Casimir bounds for Cu₃Ni₂ as an edge-capped cubane

Sites 1, 2 are Ni²⁺ (s = 1); sites 3, 4, 5 are Cu²⁺ (s = 1/2). H = Σ J Sᵢ·Sⱼ over 8 bonds (model values, cm⁻¹):
J = 100 on 3–4
J = 40 on 1–5, 2–5
J = 20 on 1–3, 1–4, 2–3, 2–4
J = −4 on 1–2
Bound E₀, the lowest of its 72 energies, by splitting H into solvable pieces.

Bounds are rounded outwards (lower ones down, upper ones up). Gaps come from the printed bounds.

If H is a sum of pieces, E₀ is at least the sum of their lowest eigenvalues. S(A) sums the spins on the sites A, so S(A)² = Σ s(s+1) + 2Σ Sᵢ·Sⱼ. Two such spins of sizes a and b, coupled to c (written a ⊗ b → c), have S(A)·S(B) = [c(c+1) − a(a+1) − b(b+1)]/2. Images are under the 4 symmetries generated by (3 4) and (1 2).

Minimizing each bond, E₀ ≥ −4×1×1 − 4×20×(1/2)×(1 + 1) − 2×40×(1/2)×(1 + 1) − 100×(1/2)×(1/2 + 1) = −239. That would need S₃·S(1,2,4) = −2×1 − 0.75 = −2.75, below its minimum −1.75.

A star is a site with some of its neighbours. A linear program shares the couplings among stars:
  20 S₃·S(1,4) ≥ −20×(1/2)×(3/2 + 1) = −25; likewise S₃·S(2,4), S₄·S(1,3) and S₄·S(2,3)
  40 S₅·S(1,2) ≥ −40×(1/2)×(2 + 1) = −60
  −4 S₁·S₂ ≥ −4×1×1 = −4
  20 S₃·S₄ ≥ −20×(1/2)×(1/2 + 1) = −15
Pairs in several pieces get their full J: 5×20 = 100 on 3–4 (and pairs equivalent by symmetry). So E₀ ≥ −4×25 − 60 − 4 − 15 = −179. Triangles and tetrahedra such as S(1,2,3,4)² gain nothing. Bicliques such as S(1,2)·S(3,4,5) gain nothing.

S(A)², S(B)² and S(A)·S(B) commute, so mixed pieces are solvable too, bonded or not:
  20 S(1,2)·S(3,4) − 2 S(1,2)² + 30 S(3,4)² is least at 2 ⊗ 1 → 1: 20×(−3) − 2×6 + 30×2 = −12
  40 S₅·S(1,2) ≥ −40×(1/2)×(2 + 1) = −60
  40 S₃·S₄ ≥ −40×(1/2)×(1/2 + 1) = −30
Pairs in several pieces get their full J: 60 + 40 = 100 on 3–4. Subtract the squares' s(s+1) terms, −4×2 + 60×0.75 = 37. So E₀ ≥ −12 − 60 − 30 − 37 = −139.

Any state's mean energy bounds E₀ from above. A collinear state with 3, 5 down frustrates 1–4, 2–4 and gives −25 − 2×20 − 2×10 − 4 + 2×10 = −69. In a coupled state Sᵢ acts as gᵢS(A) (projection theorem), with g = 1 at first. Joining A to B adds the energy K times the product S(A)·S(B), where K = Σ J gᵢgⱼ over the bonds between them:
  Align S(1,2) to 2: g = 1/2, inner bonds −4×1 = −4.
  S₃ with S₄, 1/2 ⊗ 1/2 → 0: product (0 − 0.75 − 0.75)/2 = −0.75, K = 100, energy −75.
  S(1,2) with S₅, 2 ⊗ 1/2 → 3/2: product (3.75 − 6 − 0.75)/2 = −1.5, K = 2×40×(1/2) = 40, energy −60.
So E₀ ≤ −4 − 75 − 60 = −139, with S = 3/2 carried by S(1,2,5).

method | certified E₀ | relative gap to −139.00
8 bonds | ≥ −239.00 | 72%
+ 31 stars | ≥ −179.00 | 29%
+ 6 triangles and tetrahedra | ≥ −179.00 | 29%
+ 6 bicliques | ≥ −179.00 | 29%
3 pieces as above | ≥ −139.00 | 0
SDP, ⟨O†O⟩ ≥ 0 for O linear in the spins (5 moments, <0.1 s) | ≥ −196.98 | 42%
SDP, O quadratic (16 moments, <0.1 s) | ≥ −139.0001 | <0.001%
collinear | ≤ −69.00 | 50%
coupled | ≤ −139.00 | 0

The bounds meet: E₀ = −139 cm⁻¹ exactly, and the coupled state minimizes every piece of the last split at once.